Weighted clusters for the spin-1/2 XXZ model in a field on the stacked square-kagome lattice, J = (1, 1, 1, 1), Δ = 3, h = 4

Spins 1/2 sit on the infinite stacked square-kagome lattice (identical layers directly above each other). Its 3D cell has six sites (A1, A2, B1 to B4), and B2(0,1,0) is B2 shifted by (0,1,0) cells. Each cell's 18 bonds form four symmetry classes:
class 1, J₁ = 1: A1–B1, A1–B2(0,1,0), A1–B3, A1–B4(0,1,0), A2–B1(−1,0,0), A2–B2(−1,0,0), A2–B3, A2–B4 (in a layer, making sheets)
class 2, J₂ = 1: B1–B2, B1–B3, B2–B4, B3–B4 (in a layer, making squares)
class 3, J₃ = 1: A1–A1(0,0,1), A2–A2(0,0,1) (between layers, making chains)
class 4, J₄ = 1: B1–B1(0,0,1), B2–B2(0,0,1), B3–B3(0,0,1), B4–B4(0,0,1) (between layers, making chains)
H = Σ J (SˣᵢSˣⱼ + SʸᵢSʸⱼ + Δ SᶻᵢSᶻⱼ) − h Σ Sᶻᵢ counts each bond once, with Δ = 3, h = 4 and ħ = 1. Bound the ground-state energy per site, e.

Bounds are rounded outwards (lower ones down, upper ones up), and a tiny safety margin can shift even round values. Gaps and percentages come from the printed numbers.

Let t₁, t₂, t₃, t₄ be the means of ⟨SˣSˣ + SʸSʸ⟩ over each class, z₁, z₂, z₃, z₄ those of ⟨SᶻSᶻ⟩ over each class and m(A), m(B) those of ⟨Sᶻ⟩ over each letter's sites. Then e = (4/3)t₁ + (2/3)t₂ + (1/3)t₃ + (2/3)t₄ + 4z₁ + 2z₂ + z₃ + 2z₄ − (4/3)m(A) − (8/3)m(B). Let each bond take the field (2/3)|J| from an A site and (2/3)|J| from a B site. One bond splits by its total Sᶻ, with levels −1.25, −0.25, 1/12, 17/12. Term by term, e ≥ −3 × 1.25 = −3.7500.

Any state bounds e from above. These repeat a unit along the given cell vectors, perhaps with commuting or disjoint gates on top, so that interval arithmetic can evaluate them on the infinite lattice.
optimized unit | repeated by | e ≤
twelve unentangled spins | (1,0,0) (0,1,0) (0,0,2) | −1.4189
twelve spins with 36 commuting gates exp(−iθSᶻSᶻ), one a bond, in local axes | (1,0,0) (0,1,0) (0,0,2) | −1.4983
one 12-site cluster | (1,0,0) (0,1,0) (0,0,2) | −1.4720
one 12-site cluster joined by three 4-site gates | (1,0,0) (0,1,0) (0,0,2) | −1.4971

For Anderson's cluster bound, spread one cell's total couplings, 8 for t₁, 4 for t₂, 2 for t₃, 4 for t₄, 24 for z₁, 12 for z₂, 6 for z₃, 12 for z₄, −8 for m(A) and −16 for m(B), over the matching terms in a cluster, to make an operator W. Averaged over its symmetry copies, ⟨W⟩ = 6e in the ground state, so e ≥ λ/6 for its lowest eigenvalue λ. The weights can be tuned, and other terms added with weights that cancel over equivalent places, since neither changes that average. These are five of 34 clusters tried with tuned weights, each the best trade-off of bound and simplicity in its size range, except IV, picked as a weaker contrast:
I, a square with two of its 14 neighbours: B1, B2, B2(0,0,1), B1(0,0,1), A2(1,0,0), A2(1,0,1)
II, a class-1 bond with seven of its nine neighbours: A1, B1, B3, B2, A2(1,0,0), A1(0,0,1), A1(0,0,−1), B1(0,0,1), B1(0,0,−1)
III, a class-1 bond with its nine neighbours and one further site: A1, B1, B3, B2, A2(1,0,0), B2(0,1,0), A1(0,0,1), A1(0,0,−1), B1(0,0,1), B1(0,0,−1), B4(0,1,0), A2
IV, a square with eight of its 14 neighbours: B1, B2, B2(0,0,1), B1(0,0,1), B3, B4, B3(0,0,1), B4(0,0,1), A1, A1(0,−1,0), A1(0,0,1), A1(0,−1,1)
V, a class-1 bond with its nine neighbours and three further sites: A1, B1, B3, B2, A2(1,0,0), B2(0,1,0), A1(0,0,1), A1(0,0,−1), B1(0,0,1), B1(0,0,−1), B4(0,1,0), B4, B3(0,0,1), B3(0,0,−1)

The table has certified lower bounds on e, with the number of free weights in brackets. The gap is from a row's best bound to the best trial state's energy, relative to that energy's magnitude, 1.4983.
cluster | sites | bonds by class | equal weights | tuned weights | added pair terms | added three-site terms | gap | seconds
I | 6 | 4+2+1+2 | −1.7501 | none free | none free | none free | 17% | 0.2
II | 9 | 6+2+2+2 | −2.4951 | −1.6712 (15) | −1.6598 (25) | −1.6336 (92) | 9.0% | 4
III | 12 | 9+3+2+2 | −2.2829 | −1.6426 (26) | −1.6353 (58) | not run | 9.1% | 12
IV | 12 | 8+8+2+4 | −1.9103 | −1.7331 (2) | −1.7314 (4) | −1.7259 (14) | 15% | 4
V | 14 | 10+7+2+4 | −2.0710 | −1.6257 (35) | −1.6203 (83) | not run | 8.1% | 55
On V, tuned weights close 78% of the gap from −2.0710 and added pair terms 0.94%. The 9 sites of II beat the 12 of IV by 0.0923.

Number the sites of IV from 1 to 12. Each row's terms share its weight evenly.
for | terms | equal weight | mean in a ground state of that W | tuned weight
t₁ | 1–9, 2–10, 3–12, 4–11, 5–9, 6–10, 7–11, 8–12 | 8 | −0.117 | 8
t₂ | 1–2, 3–4, 5–6, 7–8 | 2 | −0.059 | 0.8
t₂ | 1–5, 2–6, 3–8, 4–7 | 2 | 0.010 | 3.2
t₃ | 9–11, 10–12 | 2 | −0.124 | 2
t₄ | 1–4, 2–3, 5–7, 6–8 | 4 | −0.196 | 4
z₁ | 1–9, 2–10, 3–12, 4–11, 5–9, 6–10, 7–11, 8–12 | 24 | −0.215 | 24
z₂ | 1–2, 3–4, 5–6, 7–8 | 6 | −0.199 | 1.1
z₂ | 1–5, 2–6, 3–8, 4–7 | 6 | 0.190 | 10.9
z₃ | 9–11, 10–12 | 6 | −0.226 | 6
z₄ | 1–4, 2–3, 5–7, 6–8 | 12 | −0.235 | 12
m(A) | 9, 10, 11, 12 | −8 | 0.000 | −8
m(B) | 1, 2, 3, 4, 5, 6, 7, 8 | −16 | 0.000 | −16
Equal weights let z₂ be −0.199 on 1–2 but 0.190 on the equivalent 1–5. Tuning gives these two terms the weights 0.28 and 2.7, and both means become −0.037 in a mixture of the tuned W's lowest states. For total Sᶻ = −2, −1, 0, 1, 2, W's lowest levels are −2.3740, −6.3942, −10.3996, −10.3942, −10.3740, and no other sector goes below the least of them. With these rounded weights, interval Cholesky factorization proves W ≥ −10.3997, so e ≥ −1.7333. The table's −1.7331 comes from a separate certificate, with the weights tuned to seven decimals.

That optimum still tells apart operators that the lattice makes equivalent. Added terms equalize the set below, the best of up to four tried, using one of the two further free weights.
added terms | mean beforehand | weight
SˣSˣ + SʸSʸ on 1–3, 2–4, 5–8, 6–7 | 0.031 | 1.95
SˣSˣ + SʸSʸ on 1–7, 2–8, 3–6, 4–5 | 0.024 | −1.95
The twelve earlier weights are now 8, 2.18, 1.82, 2, 4, 24, 0.95, 11.05, 6, 12, −8, −16. With this rounding, W ≥ −10.3907, so e ≥ −1.7318, a gain of 0.0015. The table's −1.7314 comes from a separate certificate, with all four free weights tuned to seven decimals.

The best lower bound is the table's entry for V with added pair terms, whose certificate isn't printed. So −1.6203 ≤ e ≤ −1.4983, which is 0.0794 to 0.2014 below the unentangled state's −1.4189.
uncertified mean | optimum of cluster V | best trial state | difference × coefficient in e
t₁ | −0.1047 | −0.0663 | 0.0512
t₂ | −0.0990 | −0.0403 | 0.0391
t₃ | −0.1172 | −0.0655 | 0.0172
t₄ | −0.1312 | −0.0538 | 0.0516
z₁ | −0.0750 | −0.0015 | 0.2940
z₂ | −0.0749 | −0.2232 | −0.2966
z₃ | −0.1166 | 0.1540 | 0.2706
z₄ | −0.1220 | −0.2246 | −0.2052
m(A) | 0.1229 | 0.3982 | −0.3671
m(B) | 0.1177 | 0.0176 | 0.2669
The last column adds up to 0.1217, which differs from cluster V's gap of 0.1220 owing to rounding.

Retuning cluster III, without added terms, at other values of h gives these bounds, beside some of its uncertified means:
h | e ≥ | m(A) | m(B)
1 | −1.4401 | 0.02 | 0.02
2 | −1.4737 | 0.05 | 0.05
3 | −1.5390 | 0.08 | 0.08
5 | −1.7803 | 0.18 | 0.14
6 | −1.9415 | 0.21 | 0.15
8 | −2.3278 | 0.27 | 0.20
Used as a trial state at another h, the original ground state has energy e + (−(1/3)m(A) − (2/3)m(B))(h − 4), which can't be below that row's bound. Since e ≤ −1.4983, h = 8 gives (1/3)m(A) + (2/3)m(B) ≤ (−2.3278 + 1.4983)/(−4) ≤ 0.208 and h = 1 gives (1/3)m(A) + (2/3)m(B) ≥ (−1.4401 + 1.4983)/3 ≥ 0.019.